Spectral gap of a quantum graph with 14 vertices and 21 wires

The wires are AC, BC, BH, CE, DF, DK, EK, FH, GI, HL of length 1; AB, AD, AI, BE, EJ, FG, GM, IJ, JK, KL, LN of length 2. The Hamiltonian is −d²/dx², with ψ continuous and outgoing slopes that add up to zero at each vertex, so λ₁ = 0. Bound the gap λ₂. Does deleting a wire raise it or lower it?

Bounds are rounded outwards (lower ones down, upper ones up). Percentages and ratios come from the printed bounds.

Cutting GM or LN disconnects the graph, so rearrangement compares it only with an interval of the same length 32 (Nicaise): λ₂ ≥ π²/1024 ≥ 0.00963.

From above, take ψ linear on each wire, with A = 0, B = −2, C = −1, D = −1, E = −2, F = 0, G = 7, H = −3, I = 5, J = 1, K = −2, L = −5, M = 12, N = −8.

wire | ℓ | ∫ψ′² | ∫ψ | ∫ψ²
AB | 2 | 2 | −2 | 8/3
AC | 1 | 1 | −1/2 | 1/3
AD | 2 | 1/2 | −1 | 2/3
AI | 2 | 25/2 | 5 | 50/3
BC | 1 | 1 | −3/2 | 7/3
BE | 2 | 0 | −4 | 8
BH | 1 | 1 | −5/2 | 19/3
CE | 1 | 1 | −3/2 | 7/3
DF | 1 | 1 | −1/2 | 1/3
DK | 1 | 1 | −3/2 | 7/3
EJ | 2 | 9/2 | −1 | 2
EK | 1 | 0 | −2 | 4
FG | 2 | 49/2 | 7 | 98/3
FH | 1 | 9 | −3/2 | 3
GI | 1 | 4 | 6 | 109/3
GM | 2 | 25/2 | 19 | 554/3
HL | 1 | 4 | −4 | 49/3
IJ | 2 | 8 | 6 | 62/3
JK | 2 | 9/2 | −1 | 2
KL | 2 | 9/2 | −7 | 26
LN | 2 | 9/2 | −13 | 86
all | 32 | 101 | −3/2 | 1367/3

With its mean removed, λ₂ ≤ 101/(1367/3 − (−3/2)²/32) = 38784/174949 ≤ 0.2217.

On all such functions, ∫ψ′² − 0.21∫ψ² has the diagonal (2.01, 2.58, 2.79, 2.22, 2.58, 2.22, 1.65, 2.79, 1.65, 1.08, 2.58, 1.65, 0.36, 0.36) and the off-diagonals −1.035 for ℓ = 1 and −0.57 for ℓ = 2. Of its pivots 2.01, 2.42, 1.53, 1.95, 1.18, 1.64, 1.45, 0.453, −2.03, 2.04, 3.95, 1.39, 0.072, 0.039, one is negative, so these functions' gap exceeds 0.21. The rest of a general ψ vanishes at the vertices, adds its energy without a cross term, and costs at least π²/4. By Cauchy–Schwarz, 1/λ₂ ≤ 1/0.21 + 4/π², so λ₂ ≥ 0.1935. Dividing the wires into equal elements, the same two arguments give:

length | nodes | lower | upper | width/upper | time
1 | 25 | 0.2035 | 0.2079 | 2.1% | 2 ms
1/2 | 57 | 0.2041 | 0.2053 | 0.58% | 3 ms
1/4 | 121 | 0.20429 | 0.20457 | 0.14% | 10 ms
1/8 | 249 | 0.204333 | 0.204400 | 0.033% | 50 ms

On a wire of length ℓ, a solution of energy k² is fixed by its end values, which allows an exact count. The number of levels below k² is Σ⌊kℓ/π⌋ plus the number of negative Gaussian pivots of the vertex matrix with diagonal Σ cot kℓ and off-diagonals −1/sin kℓ.

Here every kℓ is below π, so only the pivots count.

k | pivots, A to N | count
0.45204 | 4.42, 5.33, 3.36, 4.29, 2.55, 3.60, 3.18, 0.834, −6.39, 4.20, 8.38, 3.03, 0.129, 7.9×10⁻⁵ | 1
0.45205 | 4.42, 5.33, 3.36, 4.29, 2.55, 3.60, 3.18, 0.834, −6.40, 4.20, 8.38, 3.03, 0.128, −6.8×10⁻⁵ | 2

The count alone gives 0.2043401 ≤ λ₂ ≤ 0.2043493, and its lower bound is 21 times the first one.

Deleting a wire removes both a connection and some length. The same count is repeated for each wire that lies on a loop.

deleted | trial ψ at its vertices | new λ₂ ≥ | new λ₂ ≤ | change of midpoint
FG | 0, 7 | 0.13396 | 0.13398 | −34%
AI | 0, 5 | 0.16108 | 0.16109 | −21%
IJ | 5, 1 | 0.16424 | 0.16425 | −20%
EJ | −2, 1 | 0.19390 | 0.19391 | −5.1%
FH | 0, −3 | 0.15724 | 0.15725 | −23%
JK | 1, −2 | 0.19047 | 0.19048 | −6.8%
KL | −2, −5 | 0.17923 | 0.17924 | −12%
AB | 0, −2 | 0.20000 | 0.20001 | −2.1%
GI | 7, 5 | 0.11902 | 0.11903 | −42%
HL | −3, −5 | 0.12997 | 0.12998 | −36%
AC | 0, −1 | 0.19565 | 0.19566 | −4.3%
AD | 0, −1 | 0.20343 | 0.20344 | −0.45%
BC | −2, −1 | 0.20350 | 0.20351 | −0.41%
BH | −2, −3 | 0.18060 | 0.18061 | −12%
CE | −1, −2 | 0.20459 | 0.20460 | +0.12%
DF | −1, 0 | 0.19171 | 0.19172 | −6.2%
DK | −1, −2 | 0.19266 | 0.19267 | −5.7%
BE | −2, −2 | 0.20651 | 0.20652 | +1.1%
EK | −2, −2 | 0.20412 | 0.20413 | −0.11%

Among these, the largest rise is 1.1%, for BE, and the largest fall is 42%, for GI.